A one-dimensional cluster A₃BC with contact forces

The real line holds three bosons A of mass 2, one particle B of mass 2 and one particle C of mass 1. H = Σpᵢ²/2mᵢ + Σgᵢⱼδ(xᵢ − xⱼ) over ten pairs (ħ = 1), where g(AA) = −4, g(AB) = −1, g(AC) = −1 and g(BC) = −3. Is A₃BC stable, and where is the bottom E of its spectrum?

Decimal bounds, including those on the margin of stability, are rounded outwards (lower ones down, upper ones up). Percentages come from the printed bounds.

A pair of reduced mass μ has the cusp exp(−κ|x|), with κ = −μg: κ(AA) = 4 × 1 = 4, κ(AB) = 1 × 1 = 1, κ(AC) = 1 × 2/3 = 2/3 and κ(BC) = 3 × 2/3 = 2. So A₂ is bound at −½ × 4 × 4 = −8, AB is bound at −½ × 1 × 1 = −1/2, AC is bound at −½ × 2/3 × 1 = −1/3 and BC is bound at −½ × 2 × 3 = −3.

Hall–Post: the internal kinetic energy is the sum of the pairs' relative ones with weights (mᵢ + mⱼ)/9, and each weight divides that pair's energy. That gives E ≥ −3 × 8/(4/9) − 3 × (1/2)/(4/9) − 3 × (1/3)/(1/3) − 3/(1/3) = −555/8 = −69.3750.

Barta: E is at least the least Hψ/ψ of any positive ψ. The product ψ of the ten cusps cancels every δ, and decays in each gap at the rate a = Σκ of the pairs spanning it. With vᵢ = −∂ᵢ ln ψ/mᵢ, the ten orderings up to reflection have
ordering | a | v | Hψ/ψ = −Σ½mv² | probability, rounded to sum to 1
AAABC | 29/3, 34/3, 5, 4 | −29/6, −5/6, 19/6, 1/2, 4 | −127/3 | 0.2295
AAACB | 29/3, 34/3, 5, 5 | −29/6, −5/6, 19/6, 0, 5/2 | −121/3 | 0.1836
AABAC | 29/3, 34/3, 37/3, 4 | −29/6, −5/6, −1/2, 25/6, 4 | −149/3 | 0.0931
AABCA | 29/3, 34/3, 37/3, 29/3 | −29/6, −5/6, −1/2, 8/3, 29/6 | −461/9 | 0.0385
AACAB | 29/3, 34/3, 38/3, 5 | −29/6, −5/6, −4/3, 23/6, 5/2 | −413/9 | 0.0725
AACBA | 29/3, 34/3, 38/3, 29/3 | −29/6, −5/6, −4/3, 3/2, 29/6 | −455/9 | 0.0375
ABAAC | 29/3, 38/3, 37/3, 4 | −29/6, −3/2, 1/6, 25/6, 4 | −51 | 0.0833
ABACA | 29/3, 38/3, 37/3, 29/3 | −29/6, −3/2, 1/6, 8/3, 29/6 | −473/9 | 0.0344
ACAAB | 29/3, 37/3, 38/3, 5 | −29/6, −8/3, −1/6, 23/6, 5/2 | −431/9 | 0.0666
BAAAC | 5, 38/3, 37/3, 4 | −5/2, −23/6, 1/6, 25/6, 4 | −139/3 | 0.1610
The least value, in ABACA, proves E ≥ −473/9 ≥ −52.5556. The probabilities go as 1/Πa, and averaging with their unrounded values gives E ≤ −45.6444.

The v need not be a gradient. Squaring ∂ᵢ + mᵢvᵢ proves E ≥ −max Σ½mv² whenever the separation speeds of two neighbours, before and after their exchange, add up to at least −2g: 8 for AA, 2 for AB, 2 for AC and 6 for BC. The optimum rounds to this, with v reversed and negated in mirror images.
ordering | v | Σ½mv²
AAABC | −5.07, −1.07, 2.93, 1.03, 4.36 | 46.0004
AAACB | −5.14, −1.14, 2.86, 0.5, 3.17 | 46.0727
AABAC | −4.81, −0.81, −0.15, 3.75, 4.04 | 46.038
AABCA | −4.7, −0.7, −0.41, 2.72, 4.43 | 46.0722
AACAB | −4.95, −0.95, −0.87, 3.49, 2.84 | 46.02915
AACBA | −4.76, −0.76, −1.14, 1.73, 4.38 | 46.0623
ABAAC | −4.55, −1.37, −0.03, 3.97, 3.94 | 46.103
ABACA | −4.42, −1.56, 0.15, 2.53, 4.56 | 45.98655
ACAAB | −4.76, −2.32, −0.4, 3.6, 2.74 | 45.9764
BAAAC | −2.59, −3.77, 0.23, 4.23, 3.79 | 46.04885
In AAABC, for instance, AA has 2 × 4 = 8, AB has −1.9 + 3.9 = 2 with AABAC and BC has 3.33 + 2.67 = 6 with AAACB. Hence E ≥ −46.103.

For an upper bound, let the rate in a gap depend freely on the two groups that it separates: a = 9.7 for A–A₂BC, 5.6 for B–A₃C, 4.1 for C–A₃B, 11.7 for A₂–ABC, 12.7 for AB–A₂C, 12.2 for AC–A₂B and 6 for BC–A₃.
ordering | probability, rounded to sum to 1 | v | Σ½mv² | contacts Σga
AAABC | 0.2110 | −4.85, −1, 2.85, 0.95, 4.1 | 41.95 | −38.8 − 46.8 − 6 − 12.3 = −103.9
AAACB | 0.1545 | −4.85, −1, 2.85, 0.4, 2.8 | 40.57 | −38.8 − 46.8 − 6 − 16.8 = −108.4
AABAC | 0.1038 | −4.85, −1, −0.25, 4.05, 4.1 | 49.39 | −38.8 − 11.7 − 12.2 − 4.1 = −66.8
AABCA | 0.0439 | −4.85, −1, −0.25, 2.5, 4.85 | 51.23 | −38.8 − 11.7 − 36.6 − 9.7 = −96.8
AACAB | 0.0730 | −4.85, −1, −1, 3.55, 2.8 | 45.47 | −38.8 − 11.7 − 12.7 − 5.6 = −68.8
AACBA | 0.0422 | −4.85, −1, −1, 1.5, 4.85 | 50.80 | −38.8 − 11.7 − 38.1 − 9.7 = −98.3
ABAAC | 0.0956 | −4.85, −1.5, 0.25, 4.05, 4.1 | 50.64 | −9.7 − 12.7 − 48.8 − 4.1 = −75.3
ABACA | 0.0404 | −4.85, −1.5, 0.25, 2.5, 4.85 | 52.48 | −9.7 − 12.7 − 12.2 − 9.7 = −44.3
ACAAB | 0.0700 | −4.85, −2.5, −0.25, 3.55, 2.8 | 47.15 | −9.7 − 12.2 − 50.8 − 5.6 = −78.3
BAAAC | 0.1656 | −2.8, −3.55, 0.25, 4.05, 4.1 | 45.31 | −5.6 − 50.8 − 48.8 − 4.1 = −109.3
The unrounded entries give E ≤ −45.8705, and sums of 3, 8 and 24 such functions, with identical particles told apart and then symmetrized, give −45.8967, −45.9375 and −45.9533 (2.0 s).

Against E ≤ −45.9533, relative gaps are 51% for Hall–Post, 14% for Barta and 0.19% for the unrounded v, whose bound is −46.0395 (20 ms). Uncertified, the optimum's multipliers (and the trial state) give probability 0.193 (0.201) to AAABC, 0.180 (0.175) to BAAAC and 0.133 (0.146) to AAACB, the trial state's three likeliest orderings, while ⟨δ⟩ is 5.55 (5.54) for AA, 3.14 (3.14) for AB, 2.53 (2.52) for AC and 2.83 (2.80) for BC.

The same bound on the fragments gives thresholds of at least −36.6875 for C + A₃B, at least −35.0546 for B + A₃C, −35 for BC + A₃, at least −16.3802 for A + A₂BC, at least −12.6089 for A₂ + ABC, at least −10.3923 for AC + A₂B and at least −9.8509 for AB + A₂C. So A₃BC is stable, by at least 9.2658, or about 20% of |E|.